Local energies for Rydberg atoms with blockade on a graph of five sites and five bonds

The bonds ⟨ij⟩ are 1–2, 2–3, 2–4, 2–5, 4–5. Each atom is 0 or 1 (excited, at energy δ), and bonded atoms are never both excited. Each allowed flip has amplitude −g. Enclose the lowest eigenvalue E₀ for
  (a) g = 1; δ = −2
  (b) g = 1; δ = 0
  (c) g = 3 on site 2 and 1 elsewhere; δ = −3 on sites 1, 3 and 1 elsewhere

Bounds are rounded outwards (lower ones down, upper ones up). Percentages come from the rounded numbers as printed.

(a) No off-diagonal element is positive, so by Perron–Frobenius some ground state is nonnegative and has every symmetry. Up to the site permutations (1 3) and (4 5), the amplitudes (with their weights) are ψ₁ on 00000 (1), ψ₂ on 10000 (2), ψ₃ on 01000 (1), ψ₄ on 00010 (2), ψ₅ on 10100 (1), ψ₆ on 10010 (4), ψ₇ on 10110 (2). The weight w counts the configurations that share an amplitude. H is symmetric for the squared norm Σ wψ², and ⟨H⟩ = Σ wψ(Hψ)/Σ wψ². On the amplitudes, H acts as
  (Hψ)₁ = −2ψ₂ − ψ₃ − 2ψ₄
  (Hψ)₂ = −ψ₁ − 2ψ₂ − ψ₅ − 2ψ₆
  (Hψ)₃ = −ψ₁ − 2ψ₃
  (Hψ)₄ = −ψ₁ − 2ψ₄ − 2ψ₆
  (Hψ)₅ = −2ψ₂ − 4ψ₅ − 2ψ₇
  (Hψ)₆ = −ψ₂ − ψ₄ − 4ψ₆ − ψ₇
  (Hψ)₇ = −ψ₅ − 2ψ₆ − 6ψ₇
The row sums are −5, −6, −3, −5, −8, −7, −9, so E₀ ≥ −9 (Gershgorin).

For any positive ψ, the lowest level is a weighted average of the entry-by-entry ratios Hψ/ψ, as the overlap of ψ with that nonnegative ground state shows. So the least ratio is a lower bound (Barta), while ⟨H⟩ is an upper bound. ψ = (2, 3, 1, 2, 5, 3, 6) gives Hψ = (−11, −19, −4, −12, −38, −23, −47), with ratios of about −5.5, −6.33, −4, −6, −7.6, −7.67, −7.83. The least gives E₀ ≥ −47/6 ≥ −7.8334, and ⟨H⟩ = (−22 − 114 − 4 − 48 − 190 − 276 − 564)/(4 + 18 + 1 + 8 + 25 + 36 + 72) = −609/82 ≤ −7.4268.

ψ = (3, 6, 1, 4, 14, 8, 19) gives Hψ = (−21, −45, −5, −27, −106, −61, −144), with ratios of about −7, −7.5, −5, −6.75, −7.57, −7.625, −7.58. The least gives E₀ ≥ −61/8 = −7.625, and ⟨H⟩ = (−63 − 540 − 5 − 216 − 1484 − 1952 − 5472)/(9 + 72 + 1 + 32 + 196 + 256 + 722) = −2433/322 ≤ −7.5559.

ψ = (12, 26, 3, 15, 62, 35, 84) gives Hψ = (−85, −196, −18, −112, −468, −265, −636), with ratios of about −7.08, −7.54, −6, −7.47, −7.55, −7.57, −7.57. The least gives E₀ ≥ −53/7 ≥ −7.5715, and ⟨H⟩ = (−1020 − 10192 − 54 − 3360 − 29016 − 37100 − 106848)/(144 + 1352 + 9 + 450 + 3844 + 4900 + 14112) ≤ −7.5607.

Hence −7.5715 ≤ E₀ ≤ −7.5607, a gap of 0.69% of the trial energy's depth below the best unsymmetrized configuration (at −6). Numerically (uncertified) E₀ ≈ −7.5613, so the lower bound has 94% of the slack.

(b) Now
  (Hψ)₁ = −2ψ₂ − ψ₃ − 2ψ₄
  (Hψ)₂ = −ψ₁ − ψ₅ − 2ψ₆
  (Hψ)₃ = −ψ₁
  (Hψ)₄ = −ψ₁ − 2ψ₆
  (Hψ)₅ = −2ψ₂ − 2ψ₇
  (Hψ)₆ = −ψ₂ − ψ₄ − ψ₇
  (Hψ)₇ = −ψ₅ − 2ψ₆
The row sums are −5, −4, −1, −3, −4, −3, −3, so E₀ ≥ −5.

ψ = (3, 3, 1, 2, 3, 2, 2) gives Hψ = (−11, −10, −3, −7, −10, −7, −7), with ratios of about −3.67, −3.33, −3, −3.5, −3.33, −3.5, −3.5. The least gives E₀ ≥ −11/3 ≥ −3.6667, and ⟨H⟩ = (−33 − 60 − 3 − 28 − 30 − 56 − 28)/(9 + 18 + 1 + 8 + 9 + 16 + 8) = −238/69 ≤ −3.4492.

ψ = (19, 17, 6, 13, 17, 12, 12) gives Hψ = (−66, −60, −19, −43, −58, −42, −41), with ratios of about −3.47, −3.53, −3.17, −3.31, −3.41, −3.5, −3.42. The least gives E₀ ≥ −60/17 ≥ −3.5295, and ⟨H⟩ = (−1254 − 2040 − 114 − 1118 − 986 − 2016 − 984)/(361 + 578 + 36 + 338 + 289 + 576 + 288) = −4256/1233 ≤ −3.4517.

ψ = (83, 76, 24, 55, 74, 53, 52) gives Hψ = (−286, −263, −83, −189, −256, −183, −180), with ratios of about −3.45, −3.46, −3.46, −3.44, −3.46, −3.45, −3.46. The least gives E₀ ≥ −45/13 ≥ −3.4616, and ⟨H⟩ = (−23738 − 39976 − 1992 − 20790 − 18944 − 38796 − 18720)/(6889 + 11552 + 576 + 6050 + 5476 + 11236 + 5408) ≤ −3.4534.

Hence −3.4616 ≤ E₀ ≤ −3.4534, a gap of 0.24% of the trial energy's depth below the best unsymmetrized configuration (at 0). Numerically E₀ ≈ −3.45344, so the lower bound has over 99% of the slack.

(c) Now
  (Hψ)₁ = −2ψ₂ − 3ψ₃ − 2ψ₄
  (Hψ)₂ = −ψ₁ − 3ψ₂ − ψ₅ − 2ψ₆
  (Hψ)₃ = −3ψ₁ + ψ₃
  (Hψ)₄ = −ψ₁ + ψ₄ − 2ψ₆
  (Hψ)₅ = −2ψ₂ − 6ψ₅ − 2ψ₇
  (Hψ)₆ = −ψ₂ − ψ₄ − 2ψ₆ − ψ₇
  (Hψ)₇ = −ψ₅ − 2ψ₆ − 5ψ₇
The row sums are −7, −7, −2, −2, −10, −5, −8, so E₀ ≥ −10.

ψ = (2, 2, 1, 1, 4, 1, 2) gives Hψ = (−9, −14, −5, −3, −32, −7, −16), with ratios −4.5, −7, −5, −3, −8, −7, −8. The least gives E₀ ≥ −8, and ⟨H⟩ = (−18 − 56 − 5 − 6 − 128 − 28 − 64)/(4 + 8 + 1 + 2 + 16 + 4 + 8) = −305/43 ≤ −7.0930.

ψ = (2, 4, 1, 1, 12, 2, 6) gives Hψ = (−13, −30, −5, −5, −92, −15, −46), with ratios of about −6.5, −7.5, −5, −5, −7.67, −7.5, −7.67. The least gives E₀ ≥ −23/3 ≥ −7.6667, and ⟨H⟩ = (−26 − 240 − 5 − 10 − 1104 − 120 − 552)/(4 + 32 + 1 + 2 + 144 + 16 + 72) = −2057/271 ≤ −7.5904.

ψ = (10, 26, 4, 5, 84, 13, 42) gives Hψ = (−74, −198, −26, −31, −640, −99, −320), with ratios of about −7.4, −7.62, −6.5, −6.2, −7.62, −7.62, −7.62. The least gives E₀ ≥ −160/21 ≥ −7.6191, and ⟨H⟩ = (−740 − 10296 − 104 − 310 − 53760 − 5148 − 26880)/(100 + 1352 + 16 + 50 + 7056 + 676 + 3528) ≤ −7.6097.

Hence −7.6191 ≤ E₀ ≤ −7.6097, a gap of 0.58% of the trial energy's depth below the best unsymmetrized configuration (at −6). Numerically E₀ ≈ −7.61132, so the lower bound has 83% of the slack.